A two-dimensional donor in a disc with a magnetic field and a flux line: local-energy bounds

In effective atomic units, H = ½(−i∇ + A)² − 2/r acts in the 2D continuum region r < 2, with ψ = 0 at r = 2. The vector potential A_φ = 0.25r + 0.25/r describes a uniform field B = 0.5 and a line of 0.25 flux quanta at the centre. States go as e^(imφ). The wave function is regular at r = 0. Bound E, the second level with m = −2, from both sides. Levels are counted within that sector.

Bounds, including intermediate ones, are rounded outwards (lower ones down, upper ones up). Gaps and shortfalls come from the printed numbers.

Here ½(m/r + A_φ)² = (49/32)/r² − 0.4375 + 0.03125r², so the kinetic energy has angular momentum 7/4. The terms −0.4375 + 0.03125r² are at least −0.4375. Removing the wall at r = 2 lowers every level, to the Coulomb level n = 7/4 + 3/2 = 13/4, so E ≥ −2²/(2·3.25²) − 0.4375 ≥ −0.6269. A share 0.22 of the kinetic energy holds −2/r above its level n = 9/4, −(32/81)/0.22. The other 0.78 sees the empty cavity, whose second level exceeds 8.147, so E ≥ 0.78·8.147 − (32/81)/0.22 − 0.4375 ≥ 4.121. The tangent 2/r ≤ (3/4)/r² + 4/3 turns the empty cavity's Bessel order 7/4 into 5/4. That function's second positive zero exceeds 7.372, so E ≥ 7.372²/8 − 4/3 − 0.4375 ≥ 5.022.

Put r = 2x and write the radial function as r^(7/4) f(x). On 0 < x < 1,
  Hf = [−2x f″ − 9f′ − (16 + 7x − 2x³)f]/(16x).
The boundary condition is f(1) = 0. Any such f with one simple node and a bounded local energy e = Hf/f is the second eigenfunction of H − e, with eigenvalue 0, so E lies between the extremes of e. The node is put at x = 9/16. For e to stay finite, f needs f′(0) = −(16/9)f(0) (the cusp), f″(1) = −(9/2)f′(1) and f″(9/16) = −8f′(9/16).

The simplest choice is f = 1126953 − 2003472x − 5020335x² + 14688982x³ − 12117568x⁴ + 3325440x⁵ = (1 − x)(9 − 16x)(125217 + 125217x − 432598x² + 207840x³). Then e = (14957139 − 11621351x − 46820x² − 1204446x³ − 865196x⁴ + 415680x⁵)/(2003472 + 2003472x − 6921568x² + 3325440x³), which is least at x = 1 and greatest at x = 0, so 3.97 ≤ E ≤ 7.47.

Degree 6 allows:
  f = (1 − x)(9 − 16x)(2826 + 2826x − 10579x² + 6395x³ − 880x⁴) = 25434 − 45216x − 120645x² + 367246x³ − 337059x⁴ + 124320x⁵ − 14080x⁶,
  f′ = −45216 − 241290x + 1101738x² − 1348236x³ + 621600x⁴ − 84480x⁵,
  f″ = −241290 + 2203476x − 4044708x² + 2486400x³ − 422400x⁴,
  16x·Hf = 3199608x − 12075762x² + 15242987x³ − 7835410x⁴ + 1734123x⁵ + 89532x⁶ − 575558x⁷ + 248640x⁸ − 28160x⁹,
  e = (355512 − 354218x + 77705x² − 25033x³ − 14998x⁴ + 12790x⁵ − 1760x⁶)/(45216 + 45216x − 169264x² + 102320x³ − 14080x⁴).
Expand both polynomials in x^j(1 − x)^(6 − j):
j | numerator | denominator | ratio
0 | 355512 | 45216 | 7.86
1 | 1778854 | 316512 | 5.62
2 | 3639295 | 735056 | 4.95
3 | 3853847 | 781744 | 4.93
4 | 2166633 | 407696 | 5.31
5 | 580497 | 99120 | 5.86
6 | 49998 | 9408 | 5.31
The denominators are positive, so f has no other zero and e is a weighted mean of the ratios. Rows 3 and 0, rounded outwards, prove 4.92 ≤ E ≤ 7.87.

Degree 7 does better:
  f = (1 − x)(9 − 16x)(891 + 891x − 1926x² − 1928x³ + 3484x⁴ − 1216x⁵) = 8019 − 14256x − 25353x² + 45054x³ + 48740x⁴ − 128892x⁵ + 86144x⁶ − 19456x⁷,
  f′ = −14256 − 50706x + 135162x² + 194960x³ − 644460x⁴ + 516864x⁵ − 136192x⁶,
  f″ = −50706 + 270324x + 584880x² − 2577840x³ + 2584320x⁴ − 817152x⁵,
  16x·Hf = 729729x − 1251666x² − 3451755x³ + 9832090x⁴ − 8150030x⁵ + 2474080x⁶ − 194232x⁷ − 121592x⁸ + 172288x⁹ − 38912x¹⁰,
  e = (81081 + 86151x − 288364x² + 138286x³ − 8784x⁴ + 4656x⁵ + 6968x⁶ − 2432x⁷)/(14256 + 14256x − 30816x² − 30848x³ + 55744x⁴ − 19456x⁵).
Expand both polynomials in x^j(1 − x)^(7 − j):
j | numerator | denominator | ratio
0 | 81081 | 14256 | 5.688
1 | 653718 | 114048 | 5.732
2 | 1931243 | 354096 | 5.454
3 | 2826566 | 527872 | 5.355
4 | 2221575 | 408272 | 5.441
5 | 919346 | 167744 | 5.481
6 | 185725 | 36176 | 5.134
7 | 17562 | 3136 | 5.600
Rows 6 and 1, rounded outwards, prove 5.133 ≤ E ≤ 5.732. Subdivision sharpens that to 5.366 ≤ E ≤ 5.692, with e least near x = 0.86.

The next level in the sector is Δ ≈ 7.41 higher. Polynomials that share a numerical solution's node, near x = 0.5647, are fitted to flatten e about its energy. Checked exactly, they give:
degree | lower | upper | gap/Δ | seconds
7 | 5.414 | 5.494 | 0.011 | 0.01
9 | 5.4504 | 5.4528 | 3.2e-4 | 0.02
11 | 5.451571 | 5.451659 | 1.2e-5 | 0.02
13 | 5.4516119 | 5.4516139 | 2.7e-7 | 0.04

At E ≈ 5.452 the eigenfunction's series begins 1 − 1.78x − 2.99x² + 5.52x³ + 3.26x⁴ − 6.78x⁵, and f/8019 begins 1 − 1.78x − 3.16x² + 5.62x³ + 6.08x⁴ − 16.1x⁵. The printed f of degree 7 has ⟨r⟩ ≈ 1.087, against 1.087 for the eigenfunction (both uncertified). Its bounds are 0.044 Δ apart, while its mean energy is only 1.0e-5 Δ above E (from unrounded values). With the node held at 9/16, the fit of degree 13 gives only 5.36 ≤ E ≤ 5.53, a gap of 0.023 Δ. The comparison bounds fall short of the best upper bound by 0.82 Δ (free atom), 0.18 Δ (shared kinetic energy) and 0.058 Δ (inverse-square tangent).

Local-energy bounds on the same level with ∂ψ/∂r = −σψ at r = 2:
σ | lower | upper
0 | 2.5879 | 2.5880
0.5 | 2.8678 | 2.8679
5 | 4.3314 | 4.3315
∞ (ψ = 0) | 5.4516 | 5.4517